H₄³⁺ as a triangle with a tail: a lower bound from the local energy of a combination of Slater functions

An electron moves around these fixed nuclei, with positions (x, y, z) in bohr:
  1: charge 1 at (0.28, 0, 0)
  2: charge 1 at (−1.1, 0.8, 0)
  3: charge 1 at (−1.1, −0.8, 0)
  4: charge 1 at (1.92, 0, 0)
E is the ground-state energy. In atomic units, without the constant repulsion between the nuclei, H = −∇²/2 + V, where V is the sum over the nuclei of −(charge)/(distance from the nucleus). Write Δ for ∇².
A variational calculation with many Gaussians gives E ≈ −2.3996 (computed). The task is to prove a lower bound without a basis set.

Terms that are alike share a coefficient, and are written as sums:
  Σ is over all the nuclei
  Σ_A is over nucleus 1
  Σ_K is over the pairs (1, 2) and (1, 3), 1.6 apart
  Σ_L is over the pair (2, 3), 1.6 apart
  Σ_M is over the pair (1, 4), 1.6 apart
  Σ_T is over the triple (1, 2, 3)
Inside a sum, a, b and d are the electron's distances from the first, second and third nucleus. So |∇a| = 1 and Δa = 2/a, and c = ∇a·∇b is the cosine of the angle between the directions to the two nuclei. Also r² = x² + y² + z².

For a positive function P, which may have cusps but no kink across a surface, the local energy of φ = P is
  W = Hφ/φ = V − ΔP/(2P).
For any state ψ, integration by parts gives ⟨ψ|H − W|ψ⟩ = ∫|∇ψ − ψ∇φ/φ|²/2 ≥ 0, so E ≥ inf W (Barta's inequality). If P is a linear combination of fixed functions, W ≥ a given bound is one linear constraint on the coefficients for each point, so the best bound comes from linear programs, and needs no integrals. Only a few constraints are active. Adding a multiple of f to P changes W at the rate ((V − W)f − Δf/2)/P. The sum of these rates, weighted by the active constraints' Lagrange multipliers, is the rate at which the best bound starts to change, so it gives the coefficient's sign. The exception is an f that outgrows P far away, as a negative coefficient would then make P negative. Limits are for ε → 0⁺. Where W diverges, the constraint is that its leading coefficient is not negative, and the rates are those of that coefficient. The rates use the printed coefficients. Multipliers and optimized values are only computed. The multipliers add up to 1, apart from those where W diverges, and negligible ones are left out. “Proved” means that P > 0 and W ≥ the bound were verified for all configurations by interval arithmetic on boxes, with 1/r as a coordinate far away, and with each pole bounded through its coefficient. Proved bounds are rounded down, and the gaps and their percentages come from the bounds and E as printed.

Far away, W tends to −k²/2 if P falls off as exp(−kr), so the bound can only approach E if k ≤ √(−2E) ≈ 2.19. Start with equal orbitals on all the nuclei, P = Σ(exp(−1.9a)). At a nucleus, W has a pole with coefficient 1.9/P minus the charge. For one nucleus of each kind:
  nucleus 1: P ≈ 1.141, coefficient 0.665
  nucleus 2: P ≈ 1.099, coefficient 0.729
  nucleus 4: P ≈ 1.050, coefficient 0.810
No pole is negative, and E ≥ −3.42 is proved, which leaves a gap of 1.0 to the computed E. W is lowest at (−0.6, 0, 0), 0.88 from nucleus 1, which is constraint (1).

Each new term comes from a scan of simple ones, with exponents and constants sized from the variational calculation. Every candidate in turn is added, with all the coefficients roughly optimized, and is set aside if that fails or makes them very large. One of the rest is picked by how close its bound comes to the computed E, with a penalty for a long formula. The other candidates shown are sampled afterwards, favouring those that gain, but leaving out any that beat it or nearly tie. Pairs of the candidates shown are tried too, though some may be skipped. A pair is kept only if it looks clearly better than those tried that include the term picked and have no tiny coefficient. The search also tries dropping a term that it added earlier. These tries are reported only when they are adopted.

Round 1. About 120 candidates are tried for a term βf, including these:
  f = Σ_M(ab exp(−0.95a − 0.95b)), Δf = Σ_M((2a/b + 2b/a − 1.9a(2 + c) − 1.9b(2 + c) + 2c + 1.805ab(1 + c)) exp(−0.95a − 0.95b)). It outgrows P far away, so β ≥ 0.
  f = Σ_K((b − a) exp(−1.9b)), Δf = Σ_K((−2/a + 2/b − 3.8(b − a)/b + 3.8(c − 1) + 3.61(b − a)) exp(−1.9b)).
  f = Σ_A(a exp(−3a)), Δf = Σ_A((2/a − 12 + 9a) exp(−3a)).
  f = Σ_K(ab exp(−1.5a − 1.5b)), Δf = Σ_K((2a/b + 2b/a − 6a − 6b + 2c + 4.5ab − 3ac − 3bc + 4.5abc) exp(−1.5a − 1.5b)).
  f = Σ_A(a exp(−6a)), Δf = Σ_A((2/a − 24 + 36a) exp(−6a)).
  f = Σ_L((a − b) exp(−1.9a) + (b − a) exp(−1.9b)), Δf = Σ_L((2/a − 3.8(a − b)/a − 2/b + 3.8(c − 1) + 3.61(a − b)) exp(−1.9a) + (−2/a + 2/b − 3.8(b − a)/b + 3.8(c − 1) + 3.61(b − a)) exp(−1.9b)).
With all the coefficients optimized again:
  f | rate at (1) | best β | bound
  Σ_M(ab exp(−0.95a − 0.95b)) | 0.070 | 1.9 | −3.31
  Σ_K((b − a) exp(−1.9b)) | 1.9 | 0.29 | −2.89
  Σ_A(a exp(−3a)) | 0.093 | 0.76 | −3.37
  Σ_K(ab exp(−1.5a − 1.5b)) | 0.36 | 1.8 | −2.95
  Σ_A(a exp(−6a)) | −0.050 | −2.2 | −3.31
  Σ_L((a − b) exp(−1.9a) + (b − a) exp(−1.9b)) | 1.7 | 0.32 | −2.99
Keep Σ_K((b − a) exp(−1.9b)), so that P = Σ(exp(−1.9a)) + β Σ_K((b − a) exp(−1.9b)).
With β = 0.3, E ≥ −2.9 is proved, which leaves a gap of 0.50.

Round 2. About 120 candidates are tried for a term γf, including these:
  f = Σ_K(exp(−1.9a − 0.95b)), Δf = Σ_K((−3.8/a − 1.9/b + 0.9025(5 + 4c)) exp(−1.9a − 0.95b)).
  f = Σ_M(exp(−1.52a − 0.38b)), Δf = Σ_M((−3.04/a − 0.76/b + 0.1444(17 + 8c)) exp(−1.52a − 0.38b)).
  f = Σ_A(a² exp(−3a)), Δf = Σ_A((6 − 18a + 9a²) exp(−3a)).
  f = Σ_A(a exp(−1.9a)), Δf = Σ_A((2/a − 7.6 + 3.61a) exp(−1.9a)). It outgrows P far away, so γ ≥ 0.
With all the coefficients optimized again:
  f | best γ | bound
  Σ_K(exp(−1.9a − 0.95b)) | −0.12 | −2.87
  Σ_M(exp(−1.52a − 0.38b)) | 0.10 | −2.83
  Σ_A(a² exp(−3a)) | 0.76 | −2.75
  Σ_A(a exp(−1.9a)) | 0.54 | −2.78
Keep Σ_A(a² exp(−3a)), so that P = Σ(exp(−1.9a)) + β Σ_K((b − a) exp(−1.9b)) + γ Σ_A(a² exp(−3a)).
With γ = 0.8 and β = 0.32, E ≥ −2.75 is proved, which leaves a gap of 0.35.
At the optimum, the active constraints are:
  (1) (−1.3, 0, 0), 0.82 from nuclei 2 and 3: multiplier 0.58
  (2) (−0.62, 0, 0), 0.90 from nucleus 1: multiplier 0.36
  (3) (−1.26, 0.86, 0), 0.17 from nucleus 2: multiplier 0.06

Round 3. So far k = 1.9. Try other values in P = Σ(exp(−ka)) + β Σ_K((b − a) exp(−kb)) + γ Σ_A(a² exp(−3a)), optimizing the coefficients for each:
  k = 1.5: −2.89
  k = 1.7: −2.79
  k = 1.9: −2.75
  k = 2: −2.78
  k = 2.1: −2.85
So k stays at 1.9.

Round 4. About 120 candidates are tried for a term δf, including these:
  f = x exp(−1.9√(3 + r²))/(3 + r²), Δf = (−9.5x/((3 + r²)√(3 + r²)) − 10x/(3 + r²)² + 3.61r²x/(3 + r²)² + 9.5r²x/((3 + r²)²√(3 + r²)) + 8r²x/(3 + r²)³) exp(−1.9√(3 + r²)).
  f = Σ_M((a² − b²) exp(−3a)), Δf = Σ_M((−18a + 6b²/a + 9a² − 9b² + 12bc) exp(−3a)).
  f = Σ_K(exp(−1.52a − 0.38b)), Δf = Σ_K((−3.04/a − 0.76/b + 0.1444(17 + 8c)) exp(−1.52a − 0.38b)).
  f = Σ_T(exp(−0.64a − 0.64b − 0.64d)).
  f = Σ_L(exp(−0.95a − 0.95b)/(a + b)), Δf = Σ_L((−1.9/(a(a + b)) − 1.9/(b(a + b)) + 1.805(1 + c)/(a + b) − 2/(a(a + b)²) − 2/(b(a + b)²) + 3.8(1 + c)/(a + b)² + 4(1 + c)/(a + b)³) exp(−0.95a − 0.95b)).
  f = Σ_K(ab exp(−1.5a − 1.5b)).
With all the coefficients optimized again:
  f | rates at (1), (2), (3) | weighted sum | best δ | bound
  x exp(−1.9√(3 + r²))/(3 + r²) | −0.010, −0.024, 0.024 | −0.013 | −8.8 | −2.72
  Σ_M((a² − b²) exp(−3a)) | 0.35, 0.22, 0.55 | 0.32 | 0.031 | −2.74
  Σ_K(exp(−1.52a − 0.38b)) | −0.19, 0.16, −0.89 | −0.11 | −0.11 | −2.73
  Σ_T(exp(−0.64a − 0.64b − 0.64d)) | 0.29, 0.35, −0.34 | 0.27 | 0.70 | −2.65
  Σ_L(exp(−0.95a − 0.95b)/(a + b)) | 0.93, 0.15, 0.30 | 0.61 | 0.26 | −2.67
  Σ_K(ab exp(−1.5a − 1.5b)) | 0.13, 0.20, −0.85 | 0.096 | 0.78 | −2.71
Keep Σ_T(exp(−0.64a − 0.64b − 0.64d)), so that P = Σ(exp(−1.9a)) + β Σ_K((b − a) exp(−1.9b)) + γ Σ_A(a² exp(−3a)) + δ Σ_T(exp(−0.64a − 0.64b − 0.64d)).
With δ = 0.7, γ = 1.6 and β = 0.29, E ≥ −2.65 is proved, which leaves a gap of 0.25.

Round 5. About 120 candidates are tried for a term ηf, including these:
  f = Σ_M((a² − b²) exp(−6a)), Δf = Σ_M((−36a + 12b²/a + 36a² − 36b² + 24bc) exp(−6a)).
  f = Σ_M((b − a) exp(−1.9b)), Δf = Σ_M((−2/a + 2/b − 3.8(b − a)/b + 3.8(c − 1) + 3.61(b − a)) exp(−1.9b)).
  f = Σ_K(exp(−0.95a − 1.9b)), Δf = Σ_K((−1.9/a − 3.8/b + 0.9025(5 + 4c)) exp(−0.95a − 1.9b)).
  f = Σ_M(exp(−1.52a − 0.38b)).
With all the coefficients optimized again:
  f | best η | bound
  Σ_M((a² − b²) exp(−6a)) | no gain (meaning under about 1% of what is left to gain)
  Σ_M((b − a) exp(−1.9b)) | 0.33 | −2.532
  Σ_K(exp(−0.95a − 1.9b)) | −0.15 | −2.642
  Σ_M(exp(−1.52a − 0.38b)) | 1.1 | −2.528
Keep Σ_M(exp(−1.52a − 0.38b)), so that P = Σ(exp(−1.9a)) + β Σ_K((b − a) exp(−1.9b)) + γ Σ_A(a² exp(−3a)) + δ Σ_T(exp(−0.64a − 0.64b − 0.64d)) + η Σ_M(exp(−1.52a − 0.38b)).
With η = 1, δ = 3, γ = 1.9 and β = 0.2, E ≥ −2.531 is proved, which leaves a gap of 0.13.

In all, P = Σ(exp(−1.9a)) + 0.2 Σ_K((b − a) exp(−1.9b)) + 1.9 Σ_A(a² exp(−3a)) + 3 Σ_T(exp(−0.64a − 0.64b − 0.64d)) + Σ_M(exp(−1.52a − 0.38b))
gives E ≥ −2.531. The gap is 5.5% of the binding energy, −E.